A one-dimensional mixture of four Bose gases and one Fermi gas with contact repulsion

Spinless particles fill an infinite line, with ħ = 1, total density 1 and pair potentials λc δ(x − x′). We bound the ground-state energy per particle, E, at λ = 0.02, 0.2, 1 and 10.

Species | Density | Mass | c with A | c with B | c with C | c with D | c with E
A (boson) | 0.5 | 1 | 4 | 2 | 2 | 4 | 1
B (boson) | 0.1 | 0.5 | 2 | 3 | 1 | 0 | 0
C (boson) | 0.1 | 4 | 2 | 1 | 2 | 1 | 3
D (boson) | 0.1 | 2 | 4 | 0 | 1 | 6 | 2
E (fermion) | 0.2 | 1 | 1 | 0 | 3 | 2 | –

Bounds on E and e(γ) are rounded outwards (lower ones down, upper ones up). Gaps come from the printed numbers.

A Lieb–Liniger gas of density n, inverse mass μ and coupling g has the energy density μn³e(γ)/2, with γ = g/(μn). Here e rises from γ at weak coupling to π²/3, and is enclosed from its integral equation, at the unrounded γ. The lowest state of any symmetry is bosonic, so this is a lower bound for any set of species that share μ and g. Split H into such pieces, where the μ's of those that hold a species add to at most its 1/mass, and the g's of those that hold a pair to at most its λc. The pieces' energies add to a lower bound. Like fermions never meet, so their coupling counts as ∞.

λ | Piece | n | μ | g | γ | e(γ) ≥ | Energy
0.02 | ACDE | 0.9 | 0.057 | 0.02 | 0.390 | 0.2963 | 0.00616
0.02 | ABC | 0.7 | 0.193 | 0.02 | 0.148 | 0.1252 | 0.00414
0.02 | AB | 0.6 | 0.46 | 0.02 | 0.0725 | 0.06452 | 0.00321
0.02 | AD | 0.6 | 0.29 | 0.02 | 0.115 | 0.09925 | 0.00311
0.02 | DE | 0.3 | 0.013 | 0.02 | 5.13 | 1.789 | 0.00031
0.02 | B | 0.1 | 1.347 | 0.02 | 0.148 | 0.1256 | 0.00008
0.02 | D | 0.1 | 0.14 | 0.06 | 4.29 | 1.641 | 0.00011
0.02 | E | 0.2 | 0.93 | ∞ | ∞ | 3.289 | 0.01224
So E ≥ 0.0293. Unused coupling: AD 0.04, CE 0.04.
0.2 | ACDE | 0.9 | 0.18 | 0.2 | 1.23 | 0.7489 | 0.04914
0.2 | ABC | 0.7 | 0.07 | 0.096 | 1.96 | 1.036 | 0.01244
0.2 | AB | 0.6 | 0.5 | 0.304 | 1.01 | 0.6456 | 0.03486
0.2 | AD | 0.6 | 0.248 | 0.2 | 1.34 | 0.7969 | 0.02134
0.2 | DE | 0.3 | 0.072 | 0.2 | 9.26 | 2.255 | 0.00219
0.2 | B | 0.1 | 1.43 | 0.2 | 1.40 | 0.8202 | 0.00059
0.2 | E | 0.2 | 0.748 | ∞ | ∞ | 3.289 | 0.00984
So E ≥ 0.1304. Unused coupling: AC 0.104, AD 0.4, BC 0.104, CC 0.104, CE 0.4, DD 0.6.
1 | ACDE | 0.9 | 0.25 | 0.97 | 4.31 | 1.646 | 0.1500
1 | ADE | 0.8 | 0.011 | 0.03 | 3.41 | 1.454 | 0.0041
1 | AB | 0.6 | 0.53 | 2 | 6.29 | 1.956 | 0.1120
1 | AD | 0.6 | 0.209 | 1 | 7.97 | 2.143 | 0.0484
1 | DE | 0.3 | 0.03 | 1 | 111 | 3.174 | 0.0013
1 | B | 0.1 | 1.47 | 1 | 6.80 | 2.019 | 0.0015
1 | E | 0.2 | 0.709 | ∞ | ∞ | 3.289 | 0.0093
So E ≥ 0.326. Unused coupling: AC 1.03, AD 2, BC 1, CC 1.03, CD 0.03, CE 2.03, DD 3.
10 | ACDE | 0.9 | 0.25 | 4.7 | 20.9 | 2.744 | 0.2500
10 | ADE | 0.8 | 0.25 | 3.5 | 17.5 | 2.656 | 0.1700
10 | AB | 0.6 | 0.33 | 20 | 101 | 3.163 | 0.1127
10 | AE | 0.7 | 0.17 | 1.76 | 14.8 | 2.563 | 0.0747
10 | B | 0.1 | 1.67 | 10 | 59.9 | 3.080 | 0.0026
10 | E | 0.2 | 0.33 | ∞ | ∞ | 3.289 | 0.0043
So E ≥ 0.614. Unused coupling: AA 10.04, AC 15.3, AD 31.8, AE 0.04, BC 10, CC 15.3, CD 5.3, CE 25.3, DD 51.8, DE 11.8.

From above, a group of species shares one Lieb–Liniger wavefunction, with μ averaged over its particles and g over its pairs. Groups that overlap are independent, and add the mean field λc n n′ for each two of their species. Separate domains divide the line; n is then the density inside one, and its energy is weighted by its share.

λ | Group | Domain (share) | n | μ | g | γ | e(γ) ≤ | Energy
0.02 | ACD | 1 (1) | 0.7 | 23/28 | 17/245 | 0.121 | 0.1039 | 0.01464
0.02 | B | 1 (1) | 0.1 | 2 | 0.06 | 0.300 | 0.2361 | 0.00024
0.02 | E | 1 (1) | 0.2 | 1 | ∞ | ∞ | 3.290 | 0.01316
Mean field adds 0.00620, so E ≤ 0.0343.
0.2 | A | 1 (0.78) | 25/39 | 1 | 0.8 | 1.25 | 0.7550 | 0.07756
0.2 | E | 1 (0.78) | 10/39 | 1 | ∞ | ∞ | 3.290 | 0.02163
0.2 | B | 2 (0.22) | 5/11 | 2 | 0.6 | 0.660 | 0.4604 | 0.00951
0.2 | C | 2 (0.22) | 5/11 | 0.25 | 0.4 | 3.52 | 1.481 | 0.00382
0.2 | D | 2 (0.22) | 5/11 | 0.5 | 1.2 | 5.28 | 1.814 | 0.00937
Mean field adds 0.04382, so E ≤ 0.1658.
1 | A | 1 (0.76) | 25/38 | 1 | 4 | 6.08 | 1.930 | 0.2088
1 | E | 1 (0.76) | 5/19 | 1 | ∞ | ∞ | 3.290 | 0.0228
1 | B | 2 (0.16) | 0.625 | 2 | 3 | 2.40 | 1.182 | 0.0462
1 | D | 2 (0.16) | 0.625 | 0.5 | 6 | 19.2 | 2.705 | 0.0264
1 | C | 3 (0.08) | 1.25 | 0.25 | 2 | 6.40 | 1.972 | 0.0385
Mean field adds 0.1316, so E ≤ 0.475.
10 | A | 1 (0.58) | 25/29 | 1 | 40 | 46.4 | 3.025 | 0.5620
10 | B | 2 (0.35) | 2/7 | 2 | 30 | 52.5 | 3.054 | 0.0249
10 | DE | 2 (0.35) | 6/7 | 5/6 | ∞ | ∞ | 3.290 | 0.3021
10 | C | 3 (0.07) | 10/7 | 0.25 | 20 | 56.0 | 3.068 | 0.0783
So E ≤ 0.968.

Method | λ = 0.02 | λ = 0.2 | λ = 1 | λ = 10
E ≥, pieces of one species (0.04 s per λ) | 0.0222 | 0.0719 | 0.151 | 0.213
E ≥, pieces of up to two species (0.2 s) | 0.0262 | 0.1106 | 0.268 | 0.450
E ≥, pieces of up to three species (0.2 s) | 0.0288 | 0.1276 | 0.321 | 0.597
E ≥, pieces of up to four species (0.3 s) | 0.0293 | 0.1304 | 0.326 | 0.614
E ≥, pieces of up to five species (0.3 s) | 0.0293 | 0.1304 | 0.326 | 0.614
E ≤, all independent | 0.0347 | 0.1960 | 0.772 | 6.414
E ≤, one group | 1.6039 | 1.6039 | 1.604 | 1.604
E ≤, all apart | 0.0917 | 0.3572 | 0.821 | 1.378
E ≤, best grouping | 0.0343 | 0.1658 | 0.475 | 0.968
best gap/upper bound | 15% | 21% | 31% | 37%